Weighted clusters for the spin-1 bilinear-biquadratic model on the dice lattice, b = 0.2

Spins 1 sit on the infinite dice lattice (the dual of the tiling 3.6.3.6). Its 2D cell has three sites (A, B1, B2), and B1(1,0) is B1 shifted by (1,0) cells. Each cell's six bonds are equivalent, with J = 1: A–B1, A–B1(1,0), A–B1(0,1), A–B2, A–B2(−1,0), A–B2(0,−1).
H = Σ J [Sᵢ·Sⱼ + b (Sᵢ·Sⱼ)²] counts each bond once, with b = 0.2 and ħ = 1. Bound the ground-state energy per site, e.

Bounds are rounded outwards (lower ones down, upper ones up), and a tiny safety margin can shift even round values. Gaps and percentages come from the printed numbers.

Let c be the mean of ⟨S·S⟩ over the bonds and q that of ⟨(S·S)²⟩ over the bonds. Then e = 2c + 0.4 q. One bond has S·S = −2, −1, 1 at total spin 0, 1, 2, with levels −1.2, −0.8, 1.2. Term by term, e ≥ −2 × 1.2 = −2.4000.

Any state bounds e from above. These repeat a unit along the given cell vectors, perhaps with commuting or disjoint gates on top, so that interval arithmetic can evaluate them on the infinite lattice.
optimized unit | repeated by | e ≤
three unentangled spins | (1,0) (0,1) | −1.2 + 10⁻⁶
two 10-site and one 1-site cluster | (3,−4) (1,1) | −1.3282
one 9-site cluster joined by three 3-site gates | (1,1) (1,−2) | −1.3989

For Anderson's cluster bound, spread one cell's total couplings, 6 for c and 1.2 for q, over the matching terms in a cluster, to make an operator W. Averaged over its symmetry copies, ⟨W⟩ = 3e in the ground state, so e ≥ λ/3 for its lowest eigenvalue λ. The weights can be tuned, and other terms added with weights that cancel over equivalent places, since neither changes that average. These are six of 37 clusters tried with tuned weights, each the best trade-off of bound and simplicity in its size range, except IV, picked as a weaker contrast:
I, B1 with its three neighbours: B1, A, A(−1,0), A(0,−1)
II, A with four of its six neighbours: A, B2(−1,0), B2(0,−1), B1(1,0), B1(0,1)
III, A with its six neighbours: A, B1, B2, B1(1,0), B1(0,1), B2(−1,0), B2(0,−1)
IV, B1 with its three neighbours and three further sites: B1, A, A(−1,0), A(0,−1), B2, B2(−2,0), B2(0,−2)
V, a bond with four of its seven neighbours and two further sites: A, B1, B2(−1,0), B2(0,−1), B1(1,0), B1(0,1), A(1,0), A(0,1)
VI, A with its six neighbours and two further sites: A, B1, B2(−1,0), B2(0,−1), B2, B1(1,0), B1(0,1), A(1,−1), A(−1,1)

The table has certified lower bounds on e, with the number of free weights in brackets. The gap is from a row's best bound to the best trial state's energy, relative to 1.9322, that state's depth below the infinite-temperature energy 8/15.
cluster | sites | bonds | equal weights | tuned weights | added pair terms | added four-site terms | gap | seconds
I | 4 | 3 | −1.7273 | none free | none free | none free | 17% | <0.1
II | 5 | 4 | −1.6001 | none free | none free | none free | 10% | <0.1
III | 7 | 6 | −1.4694 | none free | none free | none free | 3.6% | <0.1
IV | 7 | 6 | −1.8310 | −1.7161 (2) | none free | none free | 16% | 0.2
V | 8 | 7 | −1.6430 | −1.5212 (6) | −1.5205 (18) | −1.5205 (44) | 6.3% | 3
VI | 9 | 10 | −1.5996 | −1.4685 (4) | −1.4681 (10) | not run | 3.6% | 1
On VI, tuned weights close 65% of the gap from −1.5996 and added pair terms 0.20%. The 5 sites of II beat the 7 of IV by 0.116.

Number the sites of III from 1 to 7. Equal weights put 1 for c on 1–2, 1–3, 1–4, 1–5, 1–6, 1–7; 0.2 for q on 1–2, 1–3, 1–4, 1–5, 1–6, 1–7. For total Sᶻ = 3, 4, 5, 6, 7, W's lowest levels are −4.4082, −4.4082, −4.4082, 0.2000, 7.2000, and no other sector goes below the least of them. Interval Cholesky factorization proves W ≥ −4.4082, so e ≥ −1.4694.

The best lower bound is the table's entry for VI with added pair terms, whose certificate isn't printed. So −1.4681 ≤ e ≤ −1.3989, which is 0.1989 to 0.2681 below the unentangled state's −1.2. Diagonalizing 12 sites with periods (2,−2) (1,1) gives an uncertified −1.4491.
uncertified mean | optimum of cluster VI | best trial state | difference × coefficient in e
c | −1.1624 | −1.1198 | 0.0852
q | 2.1419 | 2.1014 | −0.0162
The last column adds up to 0.0690, which differs from cluster VI's gap of 0.0692 owing to rounding.

Reusing cluster III, without added terms, at other values of b gives these bounds, beside its uncertified means:
b | e ≥ | c | q
−0.4 | −4.1042 | −1.16 | 2.24
−0.2 | −3.2131 | −1.16 | 2.22
0 | −2.3334 | −1.17 | 2.18
0.4 | −0.6277 | −1.14 | 2.07
0.6 | 0.1830 | −1.10 | 1.98
1 | 1.3333 | −0.47 | 1.14
Used as a trial state at another b, the original ground state has energy e + (2q)(b − 0.2), which can't be below that row's bound. Since e ≤ −1.3989, b = 0.6 gives q ≥ (0.1830 + 1.3989)/0.8 ≥ 1.977 and b = −0.4 gives q ≤ (−4.1042 + 1.3989)/(−1.2) ≤ 2.255.